Local energies of the spin-1 Heisenberg bond-alternating chain

Each cell n ∈ ℤ has spins aₙ and bₙ of length 1 (ħ = 1), and

H = Σₙ [aₙ·bₙ + 1.5 bₙ·aₙ₊₁].

Bound the ground-state energy per cell, e, by Barta's inequality with Jastrow functions.

Bounds are rounded outwards (lower ones down, upper ones and ⟨H⟩ up), but a fraction's decimal after ≈ is rounded to the nearest. Gaps come from the printed bounds.

Turning every aₙ by π about z leaves no positive off-diagonal element. The ground state is then nonnegative, so for any ψ > 0, e is an average of the local energy Hψ/ψ per cell over configurations, and at least its minimum. For spins of length s and z component m, put ψ = φ Π √binomial(2s, s + m). A step from m to m ± 1 then contributes s ∓ m in place of a square root. A pattern lists the sites in the order a₁, b₁, a₂, … and repeats. In patterns, +, 0 and − are m = 1, 0 and −1.

For φ = 1 the local energy is 2.5 on ++, −2.5 on +0, −7.5 on +−, 0 on +++0, −5 on +0+− and −4 on +00−, and a search of all patterns finds nothing lower than −7.5.

For φ = Πₙ u^((aᶻₙ)² + (bᶻₙ)²), lowering aᶻₙ and raising bᶻₙ multiplies φ by u^(−2aᶻₙ + 2bᶻₙ + 2); lowering bᶻₙ and raising aᶻₙ₊₁, by u^(−2bᶻₙ + 2aᶻₙ₊₁ + 2) (with the values before the move).

pattern | local energy | at u = 7/5
++ | 2.5 | 2.5000
+0 | −2.5 | −2.5000
+− | −2.5 − 5u⁻² | −5.0510
00 | −2.5u² | −4.9000
+00− | −1.75 − 1.5u⁻² − 0.75u² | −3.9853

Each piece of the local energy depends on at most two consecutive spins, so a configuration is a path through overlapping words, and the lowest is a cycle. The table shows a few, including the lowest from a search of them all, the pattern +−, so e ≥ −495/98 ≈ −5.0510.

For φ = Πₙ u^(aᶻₙbᶻₙ) v^(bᶻₙaᶻₙ₊₁), lowering aᶻₙ and raising bᶻₙ multiplies φ by u^(aᶻₙ − bᶻₙ − 1) v^(−bᶻₙ₋₁ + aᶻₙ₊₁); lowering bᶻₙ and raising aᶻₙ₊₁, by u^(−aᶻₙ + bᶻₙ₊₁) v^(bᶻₙ − aᶻₙ₊₁ − 1).

pattern | local energy | at u = 8/11, v = 7/12
++ | 2.5 | 2.5000
+0 | −v − 1.5u | −1.6742
+− | −2.5 − 2uv² − 3u²v | −3.9206
00 | −u⁻¹ − 1.5v⁻¹ | −3.9464
++−− | −0.5 − 3u⁻²v | −3.8086
+−−+ | 0.5 − 2uv⁻² | −3.7746

With words of four spins, the search finds no cycle below the pattern 00, so e ≥ −221/56 ≈ −3.9464.

A matrix-product state of bond dimension 32 gives e ≤ −3.540. Each row below optimizes one factor for every product of z components of its type and of even degree. Distances count places in the order above. The factors printed above were simplified, so a row of the same type can do better. A gap is the distance to −3.540 as a fraction of |e| ≈ 3.540.

products | factors | e ≥ | gap | some lowest patterns | ⟨H⟩ in ψ | time
one site | 2 | −5.00001 | 41% | +−, 00, −+ | −2.222 | 0.01 s
pairs, distance ≤ 1 | 4 | −3.907 | 10% | +−, 00, −+ | −3.252 | 0.01 s
pairs, distance ≤ 2 | 6 | −3.907 | 10% | +−, 00, −+ | −3.093 | 0.02 s
pairs, distance ≤ 3 | 8 | −3.774 | 6.6% | +−, 00, −+ | −3.358 | 0.06 s
degree ≤ 4, distance ≤ 1 | 6 | −3.868 | 9.3% | +−, 00, −+ | −3.044 | 0.02 s
degree ≤ 4, distance ≤ 2 | 16 | −3.793 | 7.1% | +−, 00, −+ | −3.124 | 0.03 s

So local energies and that state give −3.774 ≤ e ≤ −3.540. The lower bound comes from the optimized factors of the row “pairs, distance ≤ 3”, by a separate certificate that is not printed. For comparison, locally translation-invariant density matrices on seven spins give e ≥ −3.591 (0.8 s), a gap of 0.051, which is 4.6 times narrower than the 0.234 of local energies. Altogether, with those density matrices, −3.591 ≤ e ≤ −3.540.